Free energy of the Blume–Capel model on the king's-move lattice

The infinite king's-move lattice has a site at each integer (x,y). Bonds join sites that differ by (1,0), (0,1), (1,−1) or (1,1). Each site has a spin σ = +1, 0 or −1. The Boltzmann weight has a factor (10/11)^(σᵢσⱼ) for each bond and 10^(σᵢ²) for each site. Z sums these weights on a box of N sites with free boundaries. Bound p = lim (ln Z)/N, which is −βf per site.

Bounds are rounded outwards (lower ones down, upper ones up). Gaps and percentages come from the printed numbers, unless stated otherwise.

Give the states +, 0, − independent probabilities (9/19, 1/19, 9/19) on every site. By Gibbs–Bogoliubov, p is at least any state's entropy plus its mean log weight, here 0.8629 + (18/19) ln 10, so p ≥ 3.0442.

Order the sites by y, then x, and write the weight as a product of one factor W per site, which depends on that site and on a few earlier ones, its shield. Summing over the last site turns its W into a number R(shield), and so on backwards, so each site multiplies Z by between min R and max R. Moving a positive factor from some sites in one W to their translates in another leaves p unchanged, and can make R more even. Site 0 is the origin, and its shield is the first k of 1, 2, … = (−1,0), (1,−1), (0,−1), (−1,−1), (2,−1), (−2,0), (3,−1), (−3,0). Shield states are listed up to reversing all spins.

With nothing moved, only the sites that interact with site 0 matter.
W = (10/11)^(σ₀σ₁ + σ₀σ₂ + σ₀σ₃ + σ₀σ₄) · 10^(σ₀²). The 41 sums run from R(++−−) = 2×10.00 + 1 = 21.00 to R(++++) = 6.83 + 1 + 14.64 = 22.47.
Hence, rounding outwards, 21.00 ≤ e^p ≤ 22.48, and 3.044 ≤ p ≤ 3.113.

At k = 4, move factors from 1,4 to 0,3; 2,3 to 0,1 and 3,4 to 0,1.
W = (10/11)^(σ₀σ₁ + σ₀σ₂ + σ₀σ₃ + σ₀σ₄) · 10^(σ₀²) · (124/123)^(σ₀σ₃ − σ₁σ₄) · (127/126)^(σ₀σ₁ − σ₂σ₃) · (74/73)^(σ₀σ₁ − σ₃σ₄). The 41 sums run from R(+−0+) = 9.21 + 0.99 + 10.68 = 20.88 to R(+−+−) = 10.61 + 1.03 + 10.00 = 21.64.
Hence, rounding outwards, 20.88 ≤ e^p ≤ 21.65, and 3.038 ≤ p ≤ 3.076.

Next, arbitrary moved factors are optimized for each side separately, the lower one by a local search. The upper bound is then the Markov entropy decomposition, which replaces the entropy per site by that of a site given its shield. Gaps are relative to Δ = p − 2.6337, the gain over uniformly random states, which is 0.425 at the midpoint of the best bounds.
k | shield states | p ≥ | p ≤ | gap/Δ | time
4 | 41 | 3.051 | 3.066 | 3.5% | 0.1 s
5 | 122 | 3.052 | 3.066 | 3.3% | 0.1 s
6 | 365 | 3.0576 | 3.0597 | 0.49% | 0.3 s
7 | 1,094 | 3.05822 | 3.05911 | 0.21% | 0.7 s
8 | 3,281 | 3.05851 | 3.05882 | 0.073% | 5 s

Adding (−2,0) at k = 6 divides the gap by 6.7, while adding (2,−1) at k = 5 removes 6.7% of it. The Bethe approximation, 3.0610, lies 0.51% of Δ above the best upper bound. At k = 6, the upper bound is 3.113 with nothing moved, 3.1094 with one-site factors, 3.0598 with pairs, still 3.0598 with triples and 3.0597 with four-site factors, as with all factors. Leaving one site that doesn't interact with site 0 out of the k = 6 shield raises the unrounded upper bound by these shares of Δ: (2,−1) 1.1%, (−2,0) 1.4%.

The local distribution that attains the k = 8 upper bound has, uncertified, ⟨σᵢσⱼ⟩ = −0.071 and ⟨σᵢ²⟩ = 0.954, against 0 and 0.947 in the product state. With the weight 10^(σᵢ²) changed to w^(σᵢ²), w = 200/21 gives p ≤ 3.01234 and w = 21/2 gives p ≤ 3.10540. As p is convex in ln w, with slope ⟨σᵢ²⟩, chords to p ≥ 3.05851 prove 0.946 ≤ ⟨σᵢ²⟩ ≤ 0.962, averaged over sites.